One electron on the bare nuclei of C₃H₃FO₂ (SMILES O=C(F)C1CO1)

The 9 nuclei of C₃H₃FO₂ are fixed by this idealized Z-matrix, in bohr and degrees:
O1
C2 O1 2.3
F3 C2 2.55 O1 118
C4 C2 2.8 O1 122 F3 180
C5 C4 2.85 C2 120 O1 −90
O6 C5 2.7 C4 58 C2 −105
H7 C4 2.05 C2 115 O1 60
H8 C5 2.05 C4 118 O6 −105
H9 C5 2.05 C4 119 O6 105
One nonrelativistic electron in ℝ³ has H = −½Δ − Σ Zᵢ/rᵢ in atomic units. We enclose the deepest levels of this ion, C₃H₃FO₂⁴⁵⁺.

Bounds are rounded outwards (lower ones down, upper ones up). Percentages come from the printed numbers.

Near a nucleus Z, the other 8 attract by Φ + U₁ + U₂ + …, where the multipole Uₗ has the angular mean square (Mₗrˡ)²/(2l+1), so M₁ is the field. Its 1s level should be near e = −Z²/2 − Φ. Distances are shown rounded, but all sums use them unrounded.
O1: Φ = 6/2.3 + 9/4.16 + 6/4.47 + 6/6.29 + 8/6.76 + 1/5.24 + 1/7.78 + 1/6.40 ≈ 8.729, so e ≈ −40.729. The fields, 1.1 from C2, 0.52 from F3, 0.30 from C4, 0.18 from O6 and 4 more, combine to M₁ = 2.15; M₂ = 0.634 and M₃ = 0.228.
C2: Φ = 8/2.3 + 9/2.55 + 6/2.8 + 6/4.89 + 8/4.68 + 1/4.11 + 1/6.63 + 1/5.28 ≈ 12.668, so e ≈ −30.668. The fields, 1.5 from O1, 1.4 from F3, 0.77 from C4, 0.36 from O6 and 4 more, combine to M₁ = 0.248; M₂ = 0.814 and M₃ = 0.489.
F3: Φ = 8/4.16 + 6/2.55 + 6/4.63 + 6/6.42 + 8/5.38 + 1/6.07 + 1/8.36 + 1/6.52 ≈ 8.430, so e ≈ −48.930. The fields, 0.92 from C2, 0.46 from O1, 0.28 from C4, 0.28 from O6 and 4 more, combine to M₁ = 1.88; M₂ = 0.479 and M₃ = 0.152.
C4: Φ = 8/4.47 + 6/2.8 + 9/4.63 + 6/2.85 + 8/2.69 + 1/2.05 + 1/4.22 + 1/4.24 ≈ 11.911, so e ≈ −29.911. The fields, 1.1 from O6, 0.77 from C2, 0.74 from C5, 0.42 from F3 and 4 more, combine to M₁ = 1.32; M₂ = 0.500 and M₃ = 0.281.
C5: Φ = 8/6.29 + 6/4.89 + 9/6.42 + 6/2.85 + 8/2.7 + 1/4.22 + 2×1/2.05 ≈ 10.181, so e ≈ −28.181. The fields, 1.1 from O6, 0.74 from C4, 0.25 from C2, 0.24 from H8 and 4 more, combine to M₁ = 1.87; M₂ = 0.442 and M₃ = 0.227.
O6: Φ = 8/6.76 + 6/4.68 + 9/5.38 + 6/2.69 + 6/2.7 + 2×1/4.06 + 1/4.05 ≈ 9.327, so e ≈ −41.327. The fields, 0.83 from C4, 0.82 from C5, 0.31 from F3, 0.27 from C2 and 4 more, combine to M₁ = 1.98; M₂ = 0.401 and M₃ = 0.120.

Cutting space into disjoint balls and their exterior, with Neumann conditions, lowers every level. For a nucleus alone in a ball of radius d, the slopes of hydrogen's regular s and p solutions at Zd give floors, in units of Z²: F (d = 1.1) has its first two levels above −0.501×81 and −0.142×81; O (d = 0.7) has its first two levels above −0.503×64 and −0.181×64; C (d = 0.8) has its first two levels above −0.509×36 and −0.193×36; H (d = 0.6) has no level under −2.557. In C2's ball the others attract by at most Σ Z/(distance − 0.8) ≈ 8/1.5 + 9/1.75 + 6/2 + 6/4.09 + 8/3.88 + 1/3.31 + 1/5.83 + 1/4.48, which rounds up to 17.7. The exterior's potential is harmonic, so it is lowest on some ball's surface. For each ball, here are that attraction, the floors under its first two levels, and the floor under the potential on its surface.
ball | others | first | second | surface
O1 | 10.9 | −43.1 | −22.5 | −22.4
C2 | 17.7 | −36.1 | −24.7 | −25.2
F3 | 12.0 | −52.6 | −23.6 | −20.2
C4 | 16.1 | −34.5 | −23.1 | −23.6
C5 | 13.6 | −32.0 | −20.6 | −21.1
O6 | 11.7 | −43.9 | −23.3 | −23.2
H7 (the worst H) | 13.7 | −16.3 | – | −15.4
So at most 6 levels lie under ρ = −25.2, set by C2's surface, and the ground energy is at least −52.6, against −1058 for the united atom.

With that count, Temple's lower bound lies about σ²/(−25.2 − e) under the energy of a trial function with variance σ². A plain 1s has σ² ≈ M₁²/Z² + 9M₂²/2Z⁴ + 45M₃²/Z⁶. The factor 1 + Σ Uₗ(1/(lZ²) + r/((l+1)Z)), over l ≤ L, cancels those multipoles and gains about 9M₁²/4Z⁴ + 15M₂²/2Z⁶ + 525M₃²/8Z⁸.
O1: σ² ≈ 2.15²/64 + 0.634²/910 + 0.228²/5825 ≈ 0.073, and with every remainder bounded it is at most 0.073, costing 0.073/15.5 = 0.0047. Polarizing gains 0.0025 + 1.2×10⁻⁵ + 2.0×10⁻⁷, and leaves σ² ≤ 0.00070, 6.6×10⁻⁵, 5.3×10⁻⁵ for L = 1, 2, 3.
C2: σ² ≈ 0.248²/36 + 0.814²/288 + 0.489²/1037 ≈ 0.0042, and with every remainder bounded it is at most 0.0045, costing 0.0045/5.47 = 0.00082. Polarizing gains 0.00011 + 0.00011 + 9.3×10⁻⁶, and leaves σ² ≤ 0.0027, 0.00031, 3.2×10⁻⁵ for L = 1, 2, 3.
F3: σ² ≈ 1.88²/81 + 0.479²/1458 + 0.152²/11810 ≈ 0.044, and with every remainder bounded it is at most 0.044, costing 0.044/23.7 = 0.0019. Polarizing gains 0.0012 + 3.2×10⁻⁶ + 3.5×10⁻⁸, and leaves σ² ≤ 0.00023, 1.4×10⁻⁵, 1.2×10⁻⁵ for L = 1, 2, 3.
C4: σ² ≈ 1.32²/36 + 0.500²/288 + 0.281²/1037 ≈ 0.049, and with every remainder bounded it is at most 0.050, costing 0.050/4.71 = 0.011. Polarizing gains 0.0030 + 4.0×10⁻⁵ + 3.1×10⁻⁶, and leaves σ² ≤ 0.0011, 0.00019, 8.7×10⁻⁵ for L = 1, 2, 3.
C5: σ² ≈ 1.87²/36 + 0.442²/288 + 0.227²/1037 ≈ 0.098, and with every remainder bounded it is at most 0.098, costing 0.098/2.98 = 0.033. Polarizing gains 0.0061 + 3.1×10⁻⁵ + 2.0×10⁻⁶, and leaves σ² ≤ 0.0017, 0.00041, 0.00034 for L = 1, 2, 3.
O6: σ² ≈ 1.98²/64 + 0.401²/910 + 0.120²/5825 ≈ 0.061, and with every remainder bounded it is at most 0.062, costing 0.062/16.1 = 0.0039. Polarizing gains 0.0022 + 4.6×10⁻⁶ + 5.6×10⁻⁸, and leaves σ² ≤ 0.00031, 3.8×10⁻⁵, 3.5×10⁻⁵ for L = 1, 2, 3.

Lehmann's method treats the 6 functions together: if (H−λ)(H−ρ) is negative on the span of m of them, m levels lie between λ and ρ. Terms between sites are bounded by Cauchy–Schwarz. This and Ritz's upper bounds take 0.7 s of interval arithmetic. The table has each level's enclosure without polarization, its widths before rounding as L grows, and the best enclosure.
level | near | L=0 | widths at L=1, 2, 3 | best | width/Φ
1 | F3 | [−48.9323, −48.9303] | 9×10⁻⁶, 5×10⁻⁷, 4×10⁻⁷ | [−48.9316056, −48.9316051] | 6×10⁻⁶%
2 | O6 | [−41.3311, −41.3271] | 2×10⁻⁵, 2×10⁻⁶, 2×10⁻⁶ | [−41.329336, −41.329333] | 3×10⁻⁵%
3 | O1 | [−40.7342, −40.7294] | 4×10⁻⁵, 4×10⁻⁶, 3×10⁻⁶ | [−40.731984, −40.731980] | 5×10⁻⁵%
4 | C2 | [−30.66881, −30.66799] | 0.0005, 6×10⁻⁵, 8×10⁻⁶ | [−30.668221, −30.668212] | 7×10⁻⁵%
5 | C4 | [−29.922, −29.910] | 0.0002, 4×10⁻⁵, 2×10⁻⁵ | [−29.91404, −29.91401] | 0.0003%
6 | C5 | [−28.215, −28.181] | 0.0005, 0.0001, 0.0001 | [−28.1876, −28.1874] | 0.002%

The O levels spread over at least 0.597, from O6 up to O1. The C levels spread over at least 2.48, from C2 up to C5. To more digits C5's e is in [−28.1812972, −28.1812971], so level 6 lies between 0.00610 and 0.00631 below it. The balls' −52.6 was 7.5% too low.